Anderson's cluster bound for the transverse-field Ising model on the infinite square lattice

Each site is bonded to its four nearest neighbours. With Pauli matrices, H = Σ J ZᵢZⱼ − Σ h Xᵢ. Enclose the ground-state energy per site, e₀, for
  (a) J = −1; h = 1
  (b) J = −1; h = 4

Bounds are rounded outwards (lower ones down, upper ones up). Percentages come from the rounded numbers as printed.

(a) The lattice contains a square, with bonds 1–2, 1–4, 2–3, 3–4. Let K be the same model on this cluster, with J = −2; h = 1. Its couplings total ΣJ = −8, Σh = 4, which is what H has for 4 sites, counting half of each bond at a site. The lattice's symmetries reach every site and every bond, so all copies of K add up to a multiple of H. Hence e₀ is at least K's lowest level divided by that number of sites.

No off-diagonal element is positive, so by Perron–Frobenius some ground state is nonnegative and has every symmetry. Up to the site permutations (1 2 3 4) and (1 3), and flipping all spins, the amplitudes (with their weights) are ψ₁ on ↑↑↑↑ (2), ψ₂ on ↓↑↑↑ (8), ψ₃ on ↓↓↑↑ (4), ψ₄ on ↓↑↓↑ (2). The weight w counts the configurations that share an amplitude. K is symmetric for the squared norm Σ wψ², and ⟨K⟩ = Σ wψ(Kψ)/Σ wψ². On the amplitudes, K acts as
  (Kψ)₁ = −8ψ₁ − 4ψ₂
  (Kψ)₂ = −ψ₁ − 2ψ₃ − ψ₄
  (Kψ)₃ = −4ψ₂
  (Kψ)₄ = −4ψ₂ + 8ψ₄
For any positive ψ, the lowest level is a weighted average of the entry-by-entry ratios Kψ/ψ, as the overlap of ψ with that nonnegative ground state shows. So the least ratio is a lower bound (Barta). ψ = (29, 4, 2, 1) gives Kψ = (−248, −34, −16, −8), so e₀ ≥ (−248/29)/4 = −62/29 ≥ −2.1380.

For an upper bound, give every site the unnormalized amplitudes (8, 1) on ↑, ↓, with ⟨Z⟩ = 63/65 and ⟨X⟩ = 16/65. With 2 bonds per site, e₀ ≤ −2·(63/65)·(63/65) − 16/65 = −8978/4225 ≤ −2.1249.

Hence −2.1380 ≤ e₀ ≤ −2.1249, a gap of 0.62% of the trial energy's depth below the spectrum's mean (at 0).

(b) The lattice contains a square, with bonds 1–2, 1–4, 2–3, 3–4. Let K be the same model on this cluster, with J = −1; h = 2. Its couplings total ΣJ = −4, Σh = 8, which is what H has for 2 sites.

Now
  (Kψ)₁ = −4ψ₁ − 8ψ₂
  (Kψ)₂ = −2ψ₁ − 4ψ₃ − 2ψ₄
  (Kψ)₃ = −8ψ₂
  (Kψ)₄ = −8ψ₂ + 4ψ₄
ψ = (83, 47, 44, 30) gives Kψ = (−708, −402, −376, −256), so e₀ ≥ (−402/47)/2 = −201/47 ≥ −4.2766.

For an upper bound, give every site the unnormalized amplitudes (1, 1) on ↑, ↓, with ⟨Z⟩ = 0 and ⟨X⟩ = 1. With 2 bonds per site, e₀ ≤ −4.

Hence −4.2766 ≤ e₀ ≤ −4, a gap of 6.9% of the trial energy's depth below the spectrum's mean (at 0).